Relaxation rate of a birth–death process with mate-limited reproduction

A count n = 0, 1, 2, … rises by one at rate b(n) = 2(n + 1)/(n + 3) + 0.25n²/(n + 4) (saturable gain + mate-limited reproduction) and falls by one at rate d(n) = n (decay). Bound the generator's gap Δ, with no cut-off on n.

Bounds are rounded outwards (lower ones down, upper ones up). Percentages come from the printed bounds.

For any observable f, the differences f(n+1) − f(n) decay under a tridiagonal matrix whose row n is −d(n), a(n) = b(n) + d(n+1), −b(n+1). Constants drop out, so its lowest level is Δ. A positive trial vector with successive ratios v(n) gives Chen's Barta-type bound Δ ≥ inf κ(n), κ = a(n) − d(n)/v(n−1) − b(n+1)v(n).
With v = 1, κ = (3n³ + 36n² + 141n + 148)/[4(n + 4)(n + 3)(n + 5)], and runs 37/60, 41/60, 0.712, 61/84, 0.734, 0.739, …. Its least value is at n = 0, so Δ ≥ 37/60.

From π(n+1)/π(n) = b(n)/d(n+1), the equilibrium π runs 0.438, 0.292, 0.153, 0.070, 0.029, 0.011, 0.0041, …, with median 1. Hardy's inequality gives Δ ≥ 1/(4B), where B is the largest product of a tail's probability and the resistance Σ1/(πb) between it and the median. From the unrounded π, the largest on each side are 1/b(0) = 3/2 for n = 0 and 0.116 × 8.03 for n ≥ 3. So Δ ≥ 1/(4 × 1.5) ≥ 0.166.

To force κ ≥ x, take p(n) = b(n+1)v(n) from the pivots p(n) = a(n) − x − b(n)d(n)/p(n−1):
n | b | d | a | p at x = 0.67, rounded down | at 0.68, up
0 | 2/3 | 0 | 5/3 | 0.9966 | 0.9867
1 | 1.05 | 1 | 3.05 | 1.326 | 1.306
2 | 41/30 | 2 | 131/30 | 1.635 | 1.594
3 | 139/84 | 3 | 475/84 | 1.948 | 1.861
4 | 27/14 | 4 | 97/14 | – | 2.104
5 | 79/36 | 5 | 295/36 | – | 2.3
6 | 221/90 | 6 | 851/90 | – | 2.37
7 | 597/220 | 7 | 2357/220 | – | 2.019
8 | 98/33 | 8 | 395/33 | – | −0.4773
As p(3) ≥ b(4), continue with v = 1. Then κ(4 + j) − 0.67 ≥ (2j³ + 48j² + 382j + 808)/[25(j + 8)(j + 7)(j + 9)] ≥ 0, so Δ ≥ 0.67. The pivot −0.4773 shows that a finite block has a level at or below 0.68, so Δ ≤ 0.68.

The same two tests, with x optimized:
pivots kept | tail v | Δ ≥ | Δ ≤ | width over the best upper bound | seconds
2 | 1 | 0.650 | 1.13 | 71% | 0.2
4 | 1 | 0.6724 | 0.788 | 17% | 0.2
6 | 1 | 0.67684 | 0.703 | 3.9% | 0.2
9 | 1 | 0.677636 | 0.6797 | 0.30% | 0.2
11 | 1 | 0.677670 | 0.67796 | 0.043% | 0.2
13 | 1 | 0.677674 | 0.677712 | 0.0056% | 0.2
15 | 1 | 0.677675 | 0.677680 | <0.001% | 0.2

So 0.677675 ≤ Δ ≤ 0.677680, a width of under 0.001% of the upper bound. Hardy reaches 24% of that bound, and v = 1 reaches 91%. The test function n has ⟨b⟩/Var n ≈ 1.02/1.50, about 1.00 times that bound (uncertified).